Limits on short-range order in an alloy on the centred rectangular lattice

The infinite centred rectangular lattice consists of the integer points (x, y) with x + y even, with metric R² = x² + 2y². A fraction θ of the sites hold solute atoms (n = 1), and the rest host atoms (n = 0). Each symmetry class of pairs has a mean P = ⟨nᵢnⱼ⟩ and a Warren–Cowley parameter α = (P − θ²)/(θ − θ²).

class | R² | example | pairs per site
1 | 3 | (0,0) to (1,1) | 2
2 | 4 | (0,0) to (2,0) | 1
4 | 11 | (0,0) to (3,1) | 2
5 | 12 | (0,0) to (2,2) | 2

Bound α₅ from both sides, over all arrangements with (θ, α₁, α₂, α₄) = (1/4, 0.3, 0.8, 0.25), (1/4, 0.35, 0.2, 0.6), (1/4, 0.8, 0.75, 0.7), (1/2, −0.5, 0.7, −0.7), (2/5, −0.6, 0.5, −0.2), (1/4, −0.3, 0.15, −0.3), (1/3, 0.8, 0.6, 0.8), (1/3, −0.2, −0.4, 0.6) or (1/3, 0.05, −0.35, −0.5).

An inequality that holds in every state of a small cluster can be averaged over all the cluster's symmetry images. That makes it a linear constraint on the moments (θ, P₁, P₂, P₄, P₅) in any configuration, periodic or not. Below, a, b, c, … are the values on a cluster's sites, in order, and brackets give the classes of their pairs. Coexisting domains of periodic structures attain any weighted mean of their moments.

For (1/4, 0.3, 0.8, 0.25), P = (1 + 3α)/16.
Trivially P₁ ≥ 0, so α₁ ≥ −1/3. Let I be solute atoms only where x ≡ 0 mod 4 (4-site cell), with moments (1/4, 0, 0, 0, 0). Pure I attains it.
On the pair a (0,0), b (1,1) [in class 1], L₁ = ⟨b(1−a)⟩ = θ − P₁ ≥ 0.
P₁ = θ − L₁ ≤ 1/4, so α₁ ≤ 1. Let II be the pure host, with moments (0, 0, 0, 0, 0). Let III be the pure solute, with moments (1, 1, 1, 1, 1). The mixture (3/4) II + (1/4) III attains it.

Now fix α₁ = 0.3, so that P₁ = 19/160.
Trivially P₂ ≥ 0, so α₂ ≥ −1/3. Let IV be solute atoms only where x ≡ 0 mod 3 (3-site cell), with moments (1/3, 0, 0, 1/3, 0). Let V be solute atoms only where x ≡ 0, 1 mod 5 (5-site cell), with moments (2/5, 1/5, 0, 0, 0). The mixture (59/160) II + (3/80) IV + (19/32) V attains it.
On (0,0), (2,0) [in class 2], L₂ = ⟨b(1−a)⟩ = θ − P₂ ≥ 0.
P₂ = θ − L₂ ≤ 1/4, so α₂ ≤ 1. Let VI be solute atoms only where x ≡ 0 mod 2 (2-site cell), with moments (1/2, 0, 1/2, 0, 1/2). The mixture (99/160) II + (21/80) VI + (19/160) III attains it.

Now fix α₂ = 0.8, so that P₁ = 19/160 and P₂ = 17/80.
On the triangle a (−2,0), b (0,0), c (1,1) [bc in class 1; ab in 2; ac in 4], the integer N = a−b+c has ⟨N⟩ = θ and ⟨N²⟩ = 3θ − 2P₁ − 2P₂ + 2P₄, so N(N−1) ≥ 0 gives L₃ = θ − P₁ − P₂ + P₄ ≥ 0.
P₄ = P₁ + P₂ + L₃ − θ ≥ 13/160, so α₄ ≥ 1/10. Let VII be solute atoms only where x ≡ 0, 1, 2 mod 6 (6-site cell), with moments (1/2, 1/3, 1/6, 0, 1/6). The mixture (93/160) II + (9/40) VI + (9/80) VII + (13/160) III attains it.
On the sites of L₃, (b+c−a)(b+c−a−1) ≥ 0 gives L₄ = θ + P₁ − P₂ − P₄ ≥ 0.
P₄ = θ + P₁ − P₂ − L₄ ≤ 5/32, so α₄ ≤ 1/2. Let VIII be host atoms only where x ≡ 0 mod 3 (3-site cell), with moments (2/3, 1/3, 1/3, 2/3, 1/3). The mixture (99/160) II + (3/16) VI + (9/80) VIII + (13/160) III attains it.

Now fix α₄ = 0.25, so that P₁ = 19/160, P₂ = 17/80 and P₄ = 7/64.
Trivially P₅ ≥ 0, so α₅ ≥ −1/3. Let IX be solute atoms only where y ≡ 0 mod 3 (3-site cell), with moments (1/3, 0, 1/3, 0, 0). Let X be solute atoms only at (−2,0), (0,0), (−1,1), (5,1), with periods (0,4), (6,2) (12-site cell), with moments (1/3, 1/6, 1/12, 0, 0). Let XI be solute atoms only where y ≡ 0, 1 mod 4 (4-site cell), with moments (1/2, 1/4, 1/2, 1/4, 0). The mixture (9/20) II + (9/320) IV + (3/320) IX + (9/80) X + (2/5) XI attains it.
On (1,−1), (0,0), (3,1) [ab in 1; bc in 4; ac in 5], (b+c−a)(b+c−a−1) ≥ 0 gives L₅ = θ − P₁ + P₄ − P₅ ≥ 0.
P₅ = θ − P₁ + P₄ − L₅ ≤ 77/320, so α₅ ≤ 19/20. Let XII be solute atoms only where x − y ≡ 0 mod 4 (2-site cell), with moments (1/2, 1/4, 0, 1/4, 1/2). The mixture (381/640) II + (9/40) VI + (9/160) XII + (9/320) VII + (61/640) III attains it. These bounds on α₅ span 96% of a lone pair's range, −1/3 to 1.

For (1/4, 0.35, 0.2, 0.6), P = (1 + 3α)/16, so P₁ = 41/320, P₂ = 1/10 and P₄ = 7/40.
On the sites of L₅, (a−b+c)(a−b+c−1) ≥ 0 gives L₆ = θ − P₁ − P₄ + P₅ ≥ 0.
P₅ = P₁ + P₄ + L₆ − θ ≥ 17/320, so α₅ ≥ −1/20. Let XIII be solute atoms only where x ≡ 0, 1 mod 4 (4-site cell), with moments (1/2, 1/4, 0, 1/4, 0). The mixture (81/160) II + (9/64) IV + (33/160) XIII + (3/32) XI + (17/320) III attains it.
On the sites of L₅, (a+b−c)(a+b−c−1) ≥ 0 gives L₇ = θ + P₁ − P₄ − P₅ ≥ 0.
P₅ = θ + P₁ − P₄ − L₇ ≤ 13/64, so α₅ ≤ 3/4. The mixture (339/640) II + (9/64) IV + (3/64) VI + (33/160) XII + (49/640) III attains it. These bounds on α₅ span 60% of a lone pair's range, −1/3 to 1.

For (1/4, 0.8, 0.75, 0.7), P = (1 + 3α)/16, so P₁ = 17/80, P₂ = 13/64 and P₄ = 31/160.
On (0,0), (1,1), (2,2) [ab, bc in 1; ac in 5], (a−b+c)(a−b+c−1) ≥ 0 gives L₈ = θ − 2P₁ + P₅ ≥ 0.
P₅ = 2P₁ + L₈ − θ ≥ 7/40, so α₅ ≥ 3/5. The mixture (51/80) II + (9/80) X + (3/80) XIII + (3/80) XI + (7/40) III attains it.
P₅ = θ − P₁ + P₄ − L₅ ≤ 37/160, so α₅ ≤ 9/10. The mixture (87/128) II + (9/320) VI + (9/160) XII + (9/160) VII + (23/128) III attains it. These bounds on α₅ span 23% of a lone pair's range, −1/3 to 1. They rule out α₅ = 0.

For (1/2, −0.5, 0.7, −0.7), P = (1 + α)/4, so P₁ = 1/8, P₂ = 17/40 and P₄ = 3/40.
On the sites of L₅, (a+b+c−1)(a+b+c−2) ≥ 0 gives L₉ = 1 − 3θ + P₁ + P₄ + P₅ ≥ 0.
P₅ = 3θ + L₉ − 1 − P₁ − P₄ ≥ 3/10, so α₅ ≥ 1/5. The mixture (11/20) VI + (1/20) XIII + (1/4) XI + (3/20) VII attains it.
P₅ = θ − P₁ + P₄ − L₅ ≤ 9/20, so α₅ ≤ 4/5. The mixture (1/16) II + (27/40) VI + (1/20) XII + (3/20) VII + (1/16) III attains it. These bounds on α₅ span 30% of a lone pair's range, −1 to 1. They rule out α₅ = 0.

For (2/5, −0.6, 0.5, −0.2), P = (4 + 6α)/25, so P₁ = 2/125, P₂ = 7/25 and P₄ = 14/125.
On the sites of L₈, (a+b+c−1)(a+b+c−2) ≥ 0 gives L₁₀ = 1 − 3θ + 2P₁ + P₅ ≥ 0.
P₅ = 3θ + L₁₀ − 1 − 2P₁ ≥ 21/125, so α₅ ≥ 1/30. The mixture (36/125) IV + (39/125) IX + (42/125) VI + (6/125) XIII + (2/125) XI attains it.
P₅ = θ + P₁ − P₄ − L₇ ≤ 38/125, so α₅ ≤ 3/5. The mixture (27/250) II + (36/125) IV + (69/125) VI + (6/125) XII + (1/250) III attains it. These bounds on α₅ span 34% of a lone pair's range, −2/3 to 1. They rule out α₅ = 0.

For (1/4, −0.3, 0.15, −0.3), P = (1 + 3α)/16, so P₁ = 1/160, P₂ = 29/320 and P₄ = 1/160.
Trivially P₅ ≥ 0, so α₅ ≥ −1/3. The mixture (17/160) II + (23/40) I + (3/160) IV + (21/80) IX + (3/80) X attains it.
P₅ = θ − P₁ + P₄ − L₅ ≤ 1/4, so α₅ ≤ 1. Let XIV be solute atoms only at (0,0), with periods (2,2), (2,−2) (4-site cell), with moments (1/4, 0, 0, 0, 1/4). The mixture (33/160) II + (47/80) XIV + (29/160) VI + (1/40) XII attains it. These bounds on α₅ span 100% of a lone pair's range, −1/3 to 1.

For (1/3, 0.8, 0.6, 0.8), P = (1 + 2α)/9, so P₁ = 13/45, P₂ = 11/45 and P₄ = 13/45.
P₅ = P₁ + P₄ + L₆ − θ ≥ 11/45, so α₅ ≥ 3/5. The mixture (26/45) II + (8/45) XIII + (11/45) III attains it.
P₅ = θ − P₁ + P₄ − L₅ ≤ 1/3, so α₅ ≤ 1. The mixture (26/45) II + (8/45) XII + (11/45) III attains it. These bounds on α₅ span 27% of a lone pair's range, −1/2 to 1. They rule out α₅ = 0.

For (1/3, −0.2, −0.4, 0.6), P = (1 + 2α)/9, so P₁ = 1/15, P₂ = 1/45 and P₄ = 11/45.
Trivially P₅ ≥ 0, so α₅ ≥ −1/2. The mixture (4/45) II + (3/5) IV + (2/15) X + (7/45) XIII + (1/45) XI attains it.
P₅ = θ + P₁ − P₄ − L₇ ≤ 7/45, so α₅ ≤ 1/5. The mixture (7/45) II + (8/15) IV + (2/45) VI + (4/15) XII attains it. These bounds on α₅ span 47% of a lone pair's range, −1/2 to 1.

For (1/3, 0.05, −0.35, −0.5), P = (1 + 2α)/9, so P₁ = 11/90, P₂ = 1/30 and P₄ = 0.
Trivially P₅ ≥ 0, so α₅ ≥ −1/2. The mixture (14/45) I + (1/30) IX + (4/15) X + (7/18) V attains it.
On (0,0), (−3,1), (2,2) [ab in 4; ac in 5; bc in a further class 9′, with R² = 27], (a+b−c)(a+b−c−1) ≥ 0 gives θ + P₄ − P₅ − P₉′ ≥ 0. On the parallelogram a (−2,0), b (0,0), c (1,1), d (3,1) [bc in 1; ab, cd in 2; ac, bd in 4; ad in 9′], N = a+b+c+d has ⟨N⟩ = 4θ and ⟨N²⟩ = 4θ + 2P₁ + 4P₂ + 4P₄ + 2P₉′, so (N−1)(N−2) ≥ 0 gives 1 − 4θ + P₁ + 2P₂ + 2P₄ + P₉′ ≥ 0. Adding these two cancels P₉′ and leaves L₁₁ = 1 − 3θ + P₁ + 2P₂ + 3P₄ − P₅ ≥ 0.
P₅ = 1 − 3θ + P₁ + 2P₂ + 3P₄ − L₁₁ ≤ 17/90, so α₅ ≤ 7/20. Let XV be solute atoms only where x − y ≡ 0 mod 3 (3-site cell), with moments (1/3, 1/6, 0, 0, 1/6). The mixture (22/45) XIV + (1/5) XV + (1/9) V + (1/5) VII attains it. These bounds on α₅ span 57% of a lone pair's range, −1/2 to 1.

The searches whose results were kept took 0.1 s, with candidate clusters and inequalities already listed.